Two-dimensional H₂⁺ at a bond length of 1 in an elliptical cavity, odd in z: a lower bound from the local energy, built term by term

An electron moves in the xz plane around two fixed nuclei on the z axis: A, of charge 1, at z = −0.5, and B, of charge 1, at z = 0.5. Its distances are a from A and b from B. A hard wall confines it to a + b ≤ 2. E is the lowest level that is odd in z. In atomic units, without the constant Coulomb energy between A and B,
  H = −∇²/2 + V, with V = −1/a − 1/b.
A large variational calculation gives E ≈ 0.65041 (computed). The task is to prove a lower bound without a basis set.

Use the elliptic coordinates λ = a + b and μ = a − b, and let p = λ² − μ², so that 1 ≤ λ ≤ 2, −1 ≤ μ ≤ 1 and V = −4λ/p. The lowest state is unique and has no nodes beyond those that its symmetry forces, so it is χ times a function of λ and μ that is even in μ, where χ = z. As ∇²χ = 0, ∇²(χf) = χΔf, where Δf = ∇²f + 2∇χ·∇f/χ. Then
  |∇λ|² = 4(λ² − 1)/p, |∇μ|² = 4(1 − μ²)/p, ∇λ·∇μ = 0, Δλ = 12λ/p − 8/(λp), Δμ = 8/(μp) − 12μ/p.

The local energy of φ = χ exp(−S) is
  W = Hφ/φ = V + ΔS/2 − |∇S|²/2.
For any state ψ of this form, integration by parts gives ⟨ψ|H − W|ψ⟩ = ∫|∇ψ − ψ∇φ/φ|²/2 ≥ 0, so E ≥ inf W (Barta's inequality). Here S must be finite inside the region. It may have cusps, but no kink across a line, which would add a delta function to W. W is concave in the coefficients of S, so optimizing them is a convex problem with one constraint for each configuration, and only a few constraints are active. Adding a multiple of f to S changes W at the rate Δf/2 − ∇S·∇f. It can raise the best bound by at most its coefficient times the sum of these rates, weighted by the active constraints' Lagrange multipliers. Limits are for ε → 0⁺. Where W diverges, the constraint is that its leading coefficient is not negative, and the rates are those of that coefficient. The rates use the printed coefficients. Multipliers and optimized values are only computed. The multipliers add up to 1, apart from those where W diverges, and negligible ones are left out. “Proved” means that W ≥ the bound, with its denominators cleared, was verified rigorously for all configurations by Bernstein subdivision. Proved bounds are rounded down, and the gaps and their percentages come from the bounds and E as printed.

Start with S = αλ + β ln(2 − λ), for which
  W = −4α/(λp) + 2(3α − 2)λ/p + 4β/(λp(2 − λ)) − 6βλ/(p(2 − λ)) − 2β(λ² − 1)/(p(2 − λ)²) − 2(α − β/(2 − λ))²(λ² − 1)/p.
With β = −0.8 and α = 1.2, E ≥ −0.02 is proved, which leaves a gap of 0.67 to the computed E.
At the optimum, the active constraints are:
  (1) λ = 1.6, μ = 1 (on the axis, 0.30 from B): multiplier 1
  (2) λ = 1 + ε, μ = 1 (at B): εW → α − β − 2, multiplier 8.3
Constraint (1) lies on μ = 1, where
  W = 4β/(λ(2 − λ)(λ² − 1)) − 6βλ/((2 − λ)(λ² − 1)) − 2β/(2 − λ)² − 4α/(λ(λ² − 1)) + 2(3α − 2)λ/(λ² − 1) − 2(α − β/(2 − λ))².

Each new term comes from a scan of simple ones, with constants sized from the variational wave function. Every candidate in turn is added, with all the coefficients roughly optimized, and one is picked by how much of the gap it closes, with a penalty for a long Δf. The other candidates shown are sampled afterwards, favouring those that gain, but leaving out any that beat it or nearly tie. Pairs of the candidates shown are tried too, though some may be skipped. A pair is kept only if it looks clearly better than those tried that include the term picked and have no tiny coefficient. The search also tries dropping a term that it added earlier, or changing any constant in it. These tries are reported only when they are adopted.

Round 1. About 35 candidates are tried for a term γf, including these:
  f = 1/(4 + μ) + 1/(4 − μ), Δf = 192(21μ² − 16)/((λ² − μ²)(μ² − 16)³).
  f = ln(2 − μ²), Δf = (8(4μ² − 3)/(2 − μ²) + 16(μ⁴ − μ²)/(2 − μ²)²)/p.
  f = λ/(1 + λ), Δf = −4(2 − 2λ − λ²)/(λ(1 + λ)²(λ² − μ²)).
  f = ln(0.5 + λ), Δf = (−8/(λ(0.5 + λ)) + 12λ/(0.5 + λ) − 4(λ² − 1)/(0.5 + λ)²)/p.
  f = 1/λ, Δf = −4/(λp).
With all the coefficients optimized again:
  f | rates at (1), (2) | weighted sum | best γ | bound
  1/(4 + μ) + 1/(4 − μ) | −0.091, −0.071 | −0.68 | −0.015 | −0.01
  ln(2 − μ²) | 2.6, 2 | 19 | 0.00060 | −0.01
  λ/(1 + λ) | −1.4, 0.25 | 0.68 | 2.6 | 0.25
  ln(0.5 + λ) | −4.4, 0.67 | 1.2 | 1.4 | 0.24
  1/λ | 4.2, −1 | −4.1 | −0.41 | 0.27
Keep 1/λ, so that S = αλ + β ln(2 − λ) + γ/λ.
With γ = −0.4, β = −1 and α = 0.73, E ≥ 0.25 is proved, which leaves a gap of 0.40.
At the optimum, the active constraints are:
  (1) λ = 1.083, μ = 0 (in the midplane): multiplier 0.87
  (2) λ = 1.67, μ = 0 (in the midplane): multiplier 0.13
Constraint (1) lies on μ = 0, where
  W = 4γ(λ² − 1)/λ⁵ + 4γ/λ⁵ − 2(2α + 3γ)/λ³ + 2(3α − 2)/λ + 4β/(λ³(2 − λ)) − 6β/(λ(2 − λ)) − 2β(λ² − 1)/(λ²(2 − λ)²) − 2(γ/λ² − α + β/(2 − λ))²(λ² − 1)/λ².

Round 2. About 25 candidates are tried for a term δf, including these:
  f = λ³, Δf = 12(5λ³ − 4λ)/p.
  f = ln(4 + μ) + ln(4 − μ), Δf = −8(48 − 65μ² + 2μ⁴)/((λ² − μ²)(μ² − 16)²).
  f = λ⁴, Δf = 16(6λ⁴ − 5λ²)/p.
  f = μ²/(2 + μ²), Δf = −48(3μ² − 2)/((2 + μ²)³(λ² − μ²)).
  f = μ², Δf = 8(3 − 4μ²)/p.
With all the coefficients optimized again:
  f | rates at (1), (2) | weighted sum | best δ | bound
  λ³ | 5.8, −48 | −1.2 | −0.0050 | 0.27
  ln(4 + μ) + ln(4 − μ) | −0.64, −0.27 | −0.59 | −0.62 | 0.63
  λ⁴ | 9.8, −93 | −3.6 | no gain (meaning under about 1% of what is left to gain)
  μ²/(2 + μ²) | 5.1, 2.2 | 4.7 | 0.14 | 0.55
  μ² | 10, 4.3 | 9.3 | 0.040 | 0.64
Keep μ², so that S = αλ + β ln(2 − λ) + γ/λ + δμ².
With δ = 0.0402, γ = −0.365, β = −1 and α = 0.7184, E ≥ 0.6367 is proved, which leaves a gap of 0.014.

So far, S = 0.7184λ − ln(2 − λ) − 0.365/λ + 0.0402μ²
gives E ≥ 0.6367. The gap is 2.0% of the first one.

The search went further. Those steps are left out, as each gained little or was not proved, but they did lead to a better bound. The best one proved is E ≥ 0.6384, which leaves a gap of 0.012, and comes from
  S = 0.7182λ − ln(2 − λ) − 0.365/λ + 0.03977μ² + 0.00027μ⁴.